An electron in a hexagonal nanocrystal with 24 facets

In nm, the crystal is cut out by x − z ≤ 5, x + z ≤ 5, 2x + z ≤ 8 and x + 2z ≤ 8, with their images under rotations by 60° about z. Bound the lowest eigenvalue λ of the continuum −∇² with hard walls, and the confinement energy 38.1λ/m meV for an effective mass of m = 0.2 electron masses.

Bounds are rounded outwards (lower ones down, upper ones up). Gaps, percentages and energies in meV come from the printed bounds.

facet | copies | corners | area | distance from (0, 0, 0) | copies×area/distance
x − z = 5 | 6 | (0, 0, −5), (13/3, 13√3/9, −2/3), (13/3, −13√3/9, −2/3) | 169√6/27 | 5√2/2 | 676√3/45
x + z = 5 | 6 | (3, −√3, 2), (3, √3, 2), (2, 2√3/3, 3), (2, −2√3/3, 3) | 5√6/3 | 5√2/2 | 4√3
2x + z = 8 | 6 | (13/3, −13√3/9, −2/3), (13/3, 13√3/9, −2/3), (3, √3, 2), (3, −√3, 2) | 88√15/27 | 8√5/5 | 110√3/9
x + 2z = 8 | 6 | (2, −2√3/3, 3), (2, 2√3/3, 3), (0, 0, 4) | 2√15/3 | 8√5/5 | 5√3/2

The volume is 1690√3/27 + 50√3/3 + 1408√3/27 + 32√3/3 = 3836√3/27, and a ball of that volume has a lower level (Faber–Krahn), so λ ≥ 0.6530. A trial state that is constant on scaled copies of the surface gives λ ≤ π²Σ(area/distance)/(3×volume) ≈ π²×58.447/(3×246.08), at most 0.7814.

The section at height z has the area S = 50√3 + 20√3 z + 2√3 z² for −5 ≤ z ≤ −2/3, 32√3 − 8√3 z + √3 z²/2 for −2/3 ≤ z ≤ 2, 50√3 − 20√3 z + 2√3 z² for 2 ≤ z ≤ 3 and 128√3 − 64√3 z + 8√3 z² for 3 ≤ z ≤ 4. By Faber–Krahn in the plane it costs at least V = (2.4048255…)²π/S, so the lowest level of −f″ + Vf is a lower bound. With each slab's least V, integrate −f″ + Vf = 0.561f downwards from f(4) = 0:

down to z | largest S | V ≥ | −f′/f
3.5 | 3.464 | 5.24 | 2.73
3 | 13.86 | 1.31 | 1.35
2.5 | 21.65 | 0.839 | 0.895
2 | 31.18 | 0.582 | 0.626
1.5 | 36.59 | 0.496 | 0.451
1 | 42.44 | 0.428 | 0.313
0.5 | 48.71 | 0.372 | 0.187
0 | 55.43 | 0.327 | 0.062
−0.5 | 62.57 | 0.290 | −0.075
−1 | 65.05 | 0.279 | −0.228
−1.5 | 55.43 | 0.327 | −0.393
−2 | 42.44 | 0.428 | −0.574
−2.5 | 31.18 | 0.582 | −0.790
−3 | 21.65 | 0.839 | −1.06
−3.5 | 13.86 | 1.31 | −1.43
−4 | 7.794 | 2.33 | −1.74
−4.5 | 3.464 | 5.24 | −0.062
−5 | 0.8660 | 20.9 | 4.41

With no node, λ ≥ 0.561. Among states even under x → −x and y → −y, Liu's Crouzeix–Raviart bound (8972 faces) puts the first two levels above 0.636 and 1.25. Given the second, Lehmann–Goerisch turns each Ritz upper bound into a lower one, here with polynomials on 59 tetrahedra:

degree | functions | lower | upper | gap/upper | time
2 | 73 | 0.667 | 0.703 | 5.1% | 10 ms
3 | 251 | 0.6854 | 0.6876 | 0.32% | 20 ms
4 | 602 | 0.68640 | 0.68686 | 0.067% | 60 ms
6 | 2059 | 0.686640 | 0.686718 | 0.011% | 0.3 s

With 0.686640 ≤ λ ≤ 0.686718, the energy is 130.804 to 130.820 meV, of which Faber–Krahn proves 95% and the slices 82%. The lowest level that is odd under x → −x lies in [1.3601, 1.3616], by the same method, so it is 128.27 to 128.58 meV higher.